IMS localization for one electron and a row of nuclei

(a) One electron has H = −∇² − Σ2Zᵢ/rᵢ in Rydberg units, with fixed charges Z = (2, 3, 1) on a line at x = (0, 3, 15/2). Enclose its lowest energy E₀, without the nuclei's repulsion.
(b) As in (a), with x = (0, 4, 10).
(c) As in (a), with x = (0, 10, 25).

Bounds are rounded outwards (lower ones down, upper ones up), and each ramp's cost is rounded up. Percentage gaps come from the rounded numbers as printed.

(a) Sharing the kinetic energy in proportion to the charges gives the united atom's energy. The united atom gives E₀ ≥ −(2 + 3 + 1)² = −36. To use the distances, write H = ΣJHJ − Σ|∇J|² for cut-offs J on overlapping slabs, with ΣJ² = 1. A cosine ramp of width w costs π²/(4w²) < 5/(2w²), and a slab pays for its narrower ramp. With the kinetic energy a slab's own nucleus gives at least −Z², and each other one at least −2Z over its distance from the slab.

With the ramps on [1, 9/4] and [15/4, 5], the slabs give
  around x = 0: −4 − 8 − 8/21 − 8/5 = −1468/105 > −14.0
  around x = 3: −9 − 4 − 4/5 − 8/5 = −77/5 = −15.4
  around x = 15/2: −1 − 16/15 − 8 − 8/5 = −35/3 > −11.7
and E₀ is at least the least of these.

The 1s state of charge Z has ⟨1/r⟩ = 1/R − (1/R + Z)e^(−2ZR) about a point at distance R. The 1s state at x = 3 gives E₀ ≤ −9 − 4/3 + 40e^(−18)/3 − 4/9 + 58e^(−27)/9 < −10.7.

So −15.4 ≤ E₀ ≤ −10.7, a gap of 44% of the upper bound's size.

(b) The united atom gives E₀ ≥ −(2 + 3 + 1)² = −36.

With the ramps on [3/2, 3] and [5, 13/2], the slabs give
  around x = 0: −4 − 6 − 2/7 − 10/9 = −718/63 > −11.4
  around x = 4: −9 − 8/3 − 4/7 − 10/9 = −841/63 > −13.4
  around x = 10: −1 − 4/5 − 6 − 10/9 = −401/45 > −9.0
and E₀ is at least the least of these.

The 1s state at x = 4 gives E₀ ≤ −9 − 1 + 13e^(−24) − 1/3 + 19e^(−36)/3 < −10.3.

So −13.4 ≤ E₀ ≤ −10.3, a gap of 30% of the upper bound's size.

(c) The united atom gives E₀ ≥ −(2 + 3 + 1)² = −36.

With the ramps on [5, 8] and [11, 14], the slabs give
  around x = 0: −4 − 3 − 2/17 − 5/18 = −2263/306 > −7.40
  around x = 10: −9 − 4/5 − 2/11 − 5/18 = −10157/990 > −10.26
  around x = 25: −1 − 4/11 − 6 − 5/18 = −1513/198 > −7.65
and E₀ is at least the least of these.

The 1s state at x = 10 gives E₀ ≤ −9 − 2/5 + 62e^(−60)/5 − 2/15 + 92e^(−90)/15 < −9.53.

So −10.26 ≤ E₀ ≤ −9.53, a gap of 7.7% of the upper bound's size.